A moment bootstrap for the t–J model on the kagome lattice at n = 5/6

Spin-½ electrons move on an infinite two-dimensional lattice with sites A, B and C in each cell, and the operators c are projected so that no site is doubly occupied. Each cell's bonds, with the far end's cell offset in brackets, are A–B, A–C, B–C, B–A(1,0), C–A(0,1), B–C(1,−1). Each site has four bonds.

  H = Σ_bonds [−t T_ij + J(S_i·S_j − (1/4) n_i n_j)],

with T_ij = Σ_σ (c†_iσ c_jσ + h.c.), n_i = n_i↑ + n_i↓ and S_i the spin at i. Here t = 1 and J = 1. There are n = 5/6 electrons per site, or 5/2 per cell, and e is the ground-state energy per site. Which families of operators raise the lower bound on e most?

Bounds on e are rounded outwards (lower ones down, upper ones up), and a tiny safety margin can shift even round values. Gaps and percentages come from the rounded bounds.

For any operators O_a, the matrix ⟨O_a† O_b⟩ is positive semidefinite. The expectation values (moments) of a ground state averaged over the symmetries of H obey this. So the least energy of all symmetric moments that do, and that have the given density, is a lower bound, which a sum of squares certifies. Sites are named by position, so B10 is site B of cell (1,0). The equation of motion
  [c↑(A11), H] = −[c↑(B01) + c↑(C10) + c↑(B11) + c↑(C11)] − 0.25 [n(B01) + n(C10) + n(B11) + n(C11)] c↑(A11) + 0.5([S(B01) + S(C10) + S(B11) + S(C11)]·σ c(A11))↑ + 0.5 n(A11) [c↑(B01) + c↑(C10) + c↑(B11) + c↑(C11)] − (S(A11)·σ [c(B01) + c(C10) + c(B11) + c(C11)])↑
suggests which O to try, with σ the Pauli matrices.

Positive density matrices on single bonds, kept throughout, give e ≥ −2.0001. At that optimum the amplitudes g = ⟨c†_i↑ c_j↑⟩ around a site have Σg² = 4 × 0.083² ≈ 0.028, within Pauli's limit ⟨n↑⟩(1 − ⟨n↑⟩) = 0.417 × 0.583 ≈ 0.243. Operators are taken from windows: those of radius 0 to 5, counted in bonds, around the site A00 hold 1, 5, 13, 27, 45 and 67 sites. Taking as O every c_i and c†_i in the largest window gains nothing at this precision. That optimum has Σg² = 4 × 0.083² ≈ 0.028. The site is empty, spin up or spin down with probabilities 0.1667, 0.41665 and 0.41665, and Cauchy–Schwarz limits Σg² to 0.1667 × 0.41665 ≈ 0.069.

Upper bounds come from trial states. Uncorrelated sites, filled at random, have energy −25/72. A Fermi sea with one fixed spin direction on each site (a net spin of 0.08 per site, densities that differ by up to 0.25 on equivalent sites) gives e ≤ −0.8000. Separate strips holding 8/9 of the bonds, in matrix-product states of bond dimension 120, give e ≤ −1.1582. A gap is the distance from a lower bound to −1.1582, relative to the energy −25/72 + 1.1582 ≈ 0.8110 gained over the uncorrelated sites.

Each round now tries every remaining family and keeps the best. One-site operators fill the window of radius 3, and the others that of radius 2, which has 18 bonds. Here a pair i, j is a bond; l is two bonds from i; ñ_i = n_i − 2/3. Adjoints and all spin components are included. The 5-site ρ is the density matrix of the sites A01 B01 C01 C10 A11. Trials above a size limit were skipped. Each entry is the rise of the rounded lower bound, in percent of the distance 0.8419 from −2.0001 to the upper bound, and 0 stands for anything under 0.05.
family | new moments at first | round 1 | round 2 | round 3 | round 4
{n_i, S_i, c†_i c_j} | 172 | 64.9 | 0.4 | 0 | 0
c_i c_j | 42 | 0 | 0.7 | 0 | 0
ñ_i c_j | 174 | 0.5 | 1.4 | 0.5 | 0.4
S_i c_j | 237 | 78.9 | kept | kept | kept
S_i S_j | 59 | 41.9 | 0 | 0 | 0
ñ_i ñ_j | 23 | 0 | 0 | 0 | 0
c†_i c_l | 142 | 0 | 0 | 0 | 0
ñ_i c_l | 314 | 0 | 0.3 | 0.3 | not tried
S_i c_l | 432 | 0 | 1.8 | 1.2 | kept
S_i S_l | 108 | 0 | 0 | 0 | 0
5-site ρ | 182 | 74.6 | 2.4 | kept | kept
Once S_i c_j is in, the gain from S_i c_l grows from 0% to 1.8%. Once S_i c_j is in, the gain from ñ_i c_j grows from 0.5% to 1.4%. Most of what 5-site ρ offered in round 1 is also supplied by S_i c_j. Most of what {n_i, S_i, c†_i c_j} offered in round 1 is also supplied by S_i c_j.

In the ladder each row adds to those above it. The last columns are some uncertified means at one optimum. Sums and limits use their unrounded values.
added | moments | largest matrix | seconds for this solve alone | lower bound | gap | T_ij | S_i·S_j | n_i n_j | Σg² | its Cauchy–Schwarz limit
bonds only | 4 | 2 | <0.1 | −2.0001 | 104% | 0.333 | −0.500 | 0.667 | 0.028 | 0.069
c_i | 52 | 67 | <0.1 | −2.0001 | 104% | 0.333 | −0.500 | 0.667 | 0.028 | 0.069
S_i c_j | 289 | 103 | 0.6 | −1.3355 | 22% | 0.285 | −0.214 | 0.673 | 0.020 | 0.069
5-site ρ | 444 | 103 | 1 | −1.3151 | 19% | 0.279 | −0.210 | 0.672 | 0.019 | 0.069
S_i c_l | 1103 | 147 | 4 | −1.3051 | 18% | 0.275 | −0.209 | 0.675 | 0.019 | 0.069
ñ_i c_j | 1489 | 183 | 10 | −1.3019 | 18% | 0.276 | −0.206 | 0.674 | 0.019 | 0.069
A spin with four neighbours has Σ_j S_i·S_j ≥ −1.5. In the row 'c_i', a site holds a spin with probability 0.833, which allows −1.250, yet the sum is −2.000. The later rows respect this to 0.01.

From the bound −1.3019 after round 4, leaving out S_i c_j costs 0.0477; c_i costs 0.0341; S_i c_l costs 0.0094; 5-site ρ costs 0.0049; ñ_i c_j costs 0.0032.

The gap 0.1437 of the best bound splits among the terms of H by the difference of their uncertified means:
term | coefficient per site | mean in the bound | in the best trial state | part of the gap
T_ij | −2 | 0.2762 | 0.2408 | 0.071
S_i·S_j | 2 | −0.2064 | −0.1693 | 0.074
n_i n_j | −0.5 | 0.6736 | 0.6763 | −0.001

Result: −1.3019 ≤ e ≤ −1.1582, a gap of 18%. The best mean-field energy found, −0.8000, is too high by 0.3582 to 0.5019.